Weighted clusters for the spin-1/2 Heisenberg model in a field on the kagome lattice with fully connected hexagons, J = (1, 0.6, 0.4), h = 3.5

Spins 1/2 sit on the infinite kagome lattice with fully connected hexagons. Its 2D cell has three sites (A1 to A3), and A2(0,−1) is A2 shifted by (0,−1) cells. Each cell's 15 bonds form three symmetry classes:
class 1, J₁ = 1: A1–A2, A1–A2(0,−1), A1–A3, A1–A3(1,−1), A2–A3, A2–A3(1,0) (making a connected net)
class 2, J₂ = 0.6: A1–A2(−1,0), A1–A2(1,−1), A1–A3(1,0), A1–A3(0,−1), A2–A3(0,1), A2–A3(1,−1) (second neighbours, making separate nets)
class 3, J₃ = 0.4: A1–A1(1,0), A2–A2(1,−1), A3–A3(0,1) (diameters of the hexagons, making chains)
H = Σ J Sᵢ·Sⱼ − h Σ Sᶻᵢ counts each bond once, with h = 3.5 and ħ = 1. Bound the ground-state energy per site, e.

Bounds are rounded outwards (lower ones down, upper ones up), and a tiny safety margin can shift even round values. Gaps and percentages come from the printed numbers.

Let c₁, c₂, c₃ be the means of ⟨S·S⟩ over each class and m that of ⟨Sᶻ⟩ over the sites. Then e = 2c₁ + 1.2 c₂ + 0.4 c₃ − 3.5 m. Let each bond take the field (35/72)|J| from each end. One bond splits by its total Sᶻ, with levels −0.75, 0.25, −17/72, 53/72 in class 1; −0.45, 0.15, −17/120, 53/120 in class 2; −0.3, 0.1, −17/180, 53/180 in class 3. Term by term, e ≥ −2 × 0.75 − 2 × 0.45 − 0.3 = −2.7000.

Any state bounds e from above. These repeat a unit along the given cell vectors, perhaps with commuting or disjoint gates on top, so that interval arithmetic can evaluate them on the infinite lattice.
optimized unit | repeated by | e ≤
three unentangled spins | (1,0) (0,1) | −0.9380
three spins with 15 commuting gates exp(−iθSᶻSᶻ), one a bond, in local axes | (1,0) (0,1) | −0.9785
one 15-site cluster | (2,−3) (1,1) | −0.9795
one 12-site cluster joined by two 4-site gates | (2,0) (0,2) | −0.9886

For Anderson's cluster bound, spread one cell's total couplings, 6 for c₁, 3.6 for c₂, 1.2 for c₃ and −10.5 for m, over the matching terms in a cluster, to make an operator W. Averaged over its symmetry copies, ⟨W⟩ = 3e in the ground state, so e ≥ λ/3 for its lowest eigenvalue λ. The weights can be tuned, and other terms added with weights that cancel over equivalent places, since neither changes that average. These are six of 50 clusters tried with tuned weights, each the best trade-off of bound and simplicity in its size range, except V, picked as a weaker contrast:
I, a 5-site simplex: A1, A3, A1(−1,0), A2(−1,0), A3(0,−1)
II, a 6-site simplex with one of its 24 neighbours: A1, A3, A1(−1,0), A2(−1,0), A2(0,−1), A3(0,−1), A2(−1,−1)
III, a 6-site simplex with three of its 24 neighbours: A1, A3, A1(−1,0), A2(−1,0), A2(0,−1), A3(0,−1), A2(−1,−1), A1(0,−1), A3(−1,0)
IV, a 6-site simplex with six of its 24 neighbours: A1, A3, A1(−1,0), A2(−1,0), A2(0,−1), A3(0,−1), A2, A1(0,−1), A3(−1,0), A1(−1,1), A2(−1,−1), A3(1,−1)
V, a class-1 triangle with six of its twelve neighbours and three further sites: A1, A2, A3, A1(1,0), A1(−1,0), A3(0,1), A3(0,−1), A2(1,−1), A2(−1,1), A2(−1,−1), A1(−1,2), A3(2,−1)
VI, a 5-site simplex with nine of its 22 neighbours: A1, A3, A1(−1,0), A2(−1,0), A3(0,−1), A2(0,−1), A3(−1,0), A1(−1,1), A2, A2(−1,−1), A1(0,−1), A3(1,−1), A3(−1,1), A1(−2,1)

The table has certified lower bounds on e, with the number of free weights in brackets. The gap is from a row's best bound to the best trial state's energy, relative to that energy's magnitude, 0.9886.
cluster | sites | bonds by class | equal weights | tuned weights | added pair terms | added three-site terms | gap | seconds
I | 5 | 4+4+2 | −1.2225 | −1.1432 (5) | −1.1145 (11) | −1.1133 (24) | 13% | 0.1
II | 7 | 8+6+3 | −1.1367 | −1.0598 (10) | −1.0579 (24) | −1.0500 (57) | 6.2% | 0.4
III | 9 | 12+8+3 | −1.1843 | −1.0446 (14) | −1.0389 (42) | −1.0323 (152) | 4.4% | 4
IV | 12 | 18+12+3 | −1.1346 | −1.0295 (3) | −1.0293 (7) | −1.0275 (16) | 3.9% | 2
V | 12 | 12+6+6 | −1.3660 | −1.2289 (4) | −1.2267 (10) | −1.2233 (32) | 24% | 4
VI | 14 | 20+15+5 | −1.1292 | −1.0257 (27) | −1.0218 (103) | not run | 3.4% | 34
On VI, tuned weights close 74% of the gap from −1.1292 and added pair terms 2.8%. The 9 sites of III beat the 12 of V by 0.191.

Number the sites of IV from 1 to 12. Each row's terms share its weight evenly.
for | terms | equal weight | mean in a ground state of that W | tuned weight
c₁ | 1–2, 1–5, 2–4, 3–4, 3–6, 5–6 | 2 | 0.079 | 3.7
c₁ | 1–7, 1–12, 2–7, 2–10, 3–9, 3–11, 4–9, 4–10, 5–8, 5–12, 6–8, 6–11 | 4 | −0.129 | 2.3
c₂ | 1–4, 1–6, 2–3, 2–5, 3–5, 4–6 | 1.8 | −0.067 | 3.2
c₂ | 7–10, 7–12, 8–11, 8–12, 9–10, 9–11 | 1.8 | 0.205 | 0.4
c₃ | 1–3, 2–6, 4–5 | 1.2 | −0.557 | 1.2
m | 1, 2, 3, 4, 5, 6 | −5.25 | 0.087 | −8.9
m | 7, 8, 9, 10, 11, 12 | −5.25 | 0.413 | −1.6
Equal weights let m be 0.087 on site 1 but 0.413 on the equivalent site 7. Tuning gives these two terms the weights −1.5 and −0.27, and both means become 0.303 in a mixture of the tuned W's lowest states. For total Sᶻ = 2, 3, 4, 5, 6, W's lowest levels are −2.9931, −3.0861, −3.0899, −3.0047, −2.5500, and no other sector goes below the least of them. With these rounded weights, interval Cholesky factorization proves W ≥ −3.0899, so e ≥ −1.0300. The table's −1.0295 comes from a separate certificate, with the weights tuned to seven decimals.

The best lower bound is the table's entry for VI with added pair terms, whose certificate isn't printed. So −1.0218 ≤ e ≤ −0.9886, which is 0.0506 to 0.0838 below the unentangled state's −0.9380.
uncertified mean | optimum of cluster VI | best trial state | difference × coefficient in e
c₁ | −0.0243 | −0.0105 | 0.0276
c₂ | −0.0050 | 0.0255 | 0.0366
c₃ | 0.2021 | 0.2130 | 0.0044
m | 0.2994 | 0.3096 | −0.0357
The last column adds up to 0.0329, which differs from cluster VI's gap of 0.0332 owing to rounding.

Retuning cluster IV, without added terms, at other values of h gives these bounds, beside its uncertified means:
h | e ≥ | c₁ | c₂ | c₃ | m
0.5 | −0.5666 | −0.20 | −0.19 | 0.17 | 0.02
1.5 | −0.6265 | −0.18 | −0.16 | 0.18 | 0.09
2.5 | −0.7882 | −0.13 | −0.13 | 0.20 | 0.18
4.5 | −1.3751 | 0.12 | 0.12 | 0.25 | 0.41
5.5 | −1.8501 | 0.25 | 0.25 | 0.25 | 0.50
7.5 | −2.8501 | 0.25 | 0.25 | 0.25 | 0.50
Used as a trial state at another h, the original ground state has energy e + (−m)(h − 3.5), which can't be below that row's bound. Since e ≤ −0.9886, h = 4.5 gives m ≤ (−1.3751 + 0.9886)/(−1) ≤ 0.387 and h = 2.5 gives m ≥ (−0.7882 + 0.9886)/1 ≥ 0.200.